Entropy of the five-colouring problem on a two-dimensional net with coordination 6

The infinite net has sites A, B and C in each cell (x,y). The bonds are A–B, A–B(1,0), A–B(1,−1), A–C, A–C(0,−1), A–C(1,−1), B–B(0,1), B–C, C–C(0,1) and their translates, where a bare letter means cell 0. Each site has one of the colours a, b, c, d, e, and δᵢⱼ is 1 for equal colours and 0 otherwise. The Boltzmann weight has a factor (1 − δᵢⱼ) for each bond. Z sums these weights on a box of N sites with free boundaries. Bound p = lim (ln Z)/N, the entropy per site.

Bounds are rounded outwards (lower ones down, upper ones up). Gaps and percentages come from the printed numbers.

Label sublattices by y mod 2, and give the states a, b, c, d, e independent probabilities (0, 0, 0, 1/2, 1/2) on A; (0, 1/2, 1/2, 0, 0) on B₀ and C₁; (1, 0, 0, 0, 0) on B₁ and C₀, which breaks no exclusion. No state has an entropy above p, so p ≥ 0.4620.

Order the sites by y, then x, then letter, and write the weight as a product of one factor W per site, which depends on that site and on a few earlier ones, its shield. Summing over the last site turns its W into a number R(shield), and so on backwards, so each site multiplies Z by between min R and max R. Moving a positive factor from some sites in one W to their translates in another leaves p unchanged, and can make R more even. Each site is numbered 0, and its shield 1, 2, … is the first k of its list.
A: C(1,−1), B(1,−1), C(0,−1), A(−1,0), B(0,−1), C(−1,0), B(2,−1), C(2,−1), B(−1,0)
B: A, A(−1,0), B(0,−1), C(−1,0), C(0,−1), B(−1,0), C(1,−1), B(1,−1), C(−2,0)
C: B, A, C(0,−1), C(−1,0), C(1,−1), B(1,−1), B(−1,0), B(2,−1), C(2,−1)
Shield states are listed up to permuting the colours. States that break an exclusion within the shield cannot occur, and are left out.

With nothing moved, only the sites that interact with site 0 matter.
A: With the exclusion already obeyed on 1–2, W = (1 − δ₀₁)(1 − δ₀₂)(1 − δ₀₃), so R(aba) = R(abb) = 3, R(abc) = 2.
B: With the exclusion already obeyed on 2–3, W = (1 − δ₀₁)(1 − δ₀₂)(1 − δ₀₃), so R(aab) = R(aba) = 3, R(abc) = 2.
C: With the exclusion already obeyed on 1–2 and 2–3, W = (1 − δ₀₁)(1 − δ₀₂)(1 − δ₀₃), so R(aba) = 3, R(abc) = 2.
Hence 2 × 2 × 2 ≤ e^(3p) ≤ 3 × 3 × 3, and 0.693 ≤ p ≤ 1.099.

At k = 4, move factors from 2,3 of A to 0,4 of B and 1,3 of A to 0,4 of C.
A: With the exclusion already obeyed on 1–2 and 3–4, W = (1 − δ₀₁)(1 − δ₀₂)(1 − δ₀₃) · (2/3)^(δ₁₃ + δ₂₃), and R = 3×2/3 = 2 always.
B: With the exclusion already obeyed on 2–3 and 2–4, W = (1 − δ₀₁)(1 − δ₀₂)(1 − δ₀₃) · (3/2)^δ₀₄, so R(aabb) = R(abaa) = 3, R(aabc) = R(abac) = 3/2 + 2 = 7/2, R(abca) = R(abcc) = 2, R(abcd) = 3/2 + 1 = 5/2.
C: With the exclusion already obeyed on 1–2 and 2–3, W = (1 − δ₀₁)(1 − δ₀₂)(1 − δ₀₃) · (3/2)^δ₀₄, so R(abaa) = R(abab) = 3, R(abac) = 3/2 + 2 = 7/2, R(abca) = R(abcb) = R(abcc) = 2, R(abcd) = 3/2 + 1 = 5/2.
Hence 2 × 2 × 2 ≤ e^(3p) ≤ 2 × 7/2 × 7/2, and 0.693 ≤ p ≤ 1.067.

At k = 5, move factors from 2,3 of A to 0,4 of B; 1,3 of A to 0,4 of C; 1,2 of B to 0,4 of A; 1,3 of B to 0,5 of A; 1,3 of C to 0,5 of B and 1,4 of C to 0,4 of B.
A: With the exclusion already obeyed on 1–2, 3–4, 3–5 and 4–5, W = (1 − δ₀₁)(1 − δ₀₂)(1 − δ₀₃) · (3/4)^(−δ₀₄ − δ₀₅ + δ₁₃ + δ₂₃), so R(abacd) = R(abbcd) = 2 + 3/4 = 11/4, R(abcab) = R(abcba) = 2, R(abcad) = R(abcbd) = R(abcda) = R(abcdb) = 4/3 + 1 = 7/3, R(abcde) = 2×4/3 = 8/3, and otherwise R = 5/2.
B: With the exclusion already obeyed on 2–3, 2–4, 1–5, 2–5 and 3–5, W = (1 − δ₀₁)(1 − δ₀₂)(1 − δ₀₃) · (4/3)^(δ₀₄ − δ₁₂ − δ₁₃) · (3/2)^δ₀₅ · (5/6)^δ₀₄, so R(aabbc) = R(abaac) = 9/8 + 2×3/4 = 21/8, R(aabcc) = R(abacc) = 5/4 + 2×3/4 = 11/4, R(aabcd) = R(abacd) = 5/6 + 9/8 + 3/4 = 65/24, R(abcad) = R(abccd) = 3/2 + 1 = 5/2, R(abcdd) = 5/3 + 1 = 8/3, R(abcde) = 10/9 + 3/2 = 47/18.
C: With the exclusion already obeyed on 1–2, 2–3 and 2–5, W = (1 − δ₀₁)(1 − δ₀₂)(1 − δ₀₃) · (4/3)^δ₀₄ · (2/3)^δ₁₃ · (6/5)^δ₁₄, so R(abaaa) = R(abaac) = R(abcaa) = R(abcac) = R(abcad) = 3×4/5 = 12/5, R(abaca) = R(abacc) = R(abacd) = 8/9 + 2×2/3 = 20/9, R(abcda) = R(abcdc) = R(abcdd) = R(abcde) = 4/3 + 1 = 7/3, and otherwise R = 2.
Hence 2 × 5/2 × 2 ≤ e^(3p) ≤ 11/4 × 11/4 × 12/5, and 0.767 ≤ p ≤ 0.967.

Next, arbitrary moved factors are optimized for each side separately, the lower one by a local search. The upper bound is then the Markov entropy decomposition, which replaces the entropy per site by that of a site given its shield. Gaps are relative to Δ ≈ 0.891, the midpoint of the best bounds.
k | shield states | p ≥ | p ≤ | gap/Δ | time
3 | 8 | 0.693 | 1.099 | 46% | 0.07 s
4 | 21 | 0.693 | 1.046 | 40% | 0.05 s
5 | 43 | 0.793 | 0.943 | 17% | 0.07 s
6 | 118 | 0.835 | 0.938 | 12% | 0.1 s
7 | 490 | 0.852 | 0.929 | 8.6% | 0.2 s
8 | 1,964 | 0.868 | 0.917 | 5.5% | 0.7 s
9 | 7,160 | 0.878 | 0.904 | 2.9% | 14 s

Adding B(0,−1) for A, C(0,−1) for B and C(1,−1) for C at k = 5 divides the gap by 2.4, while adding A(−1,0) for A, C(−1,0) for B and C(−1,0) for C at k = 4 removes 13% of it. The Bethe approximation, 0.9400, lies 4.0% of Δ above the best upper bound. At k = 7, the upper bound is 1.099 with nothing moved, no better with one-site factors, 0.942 with pairs, 0.934 with triples and 0.929 with four-site factors, as with all factors.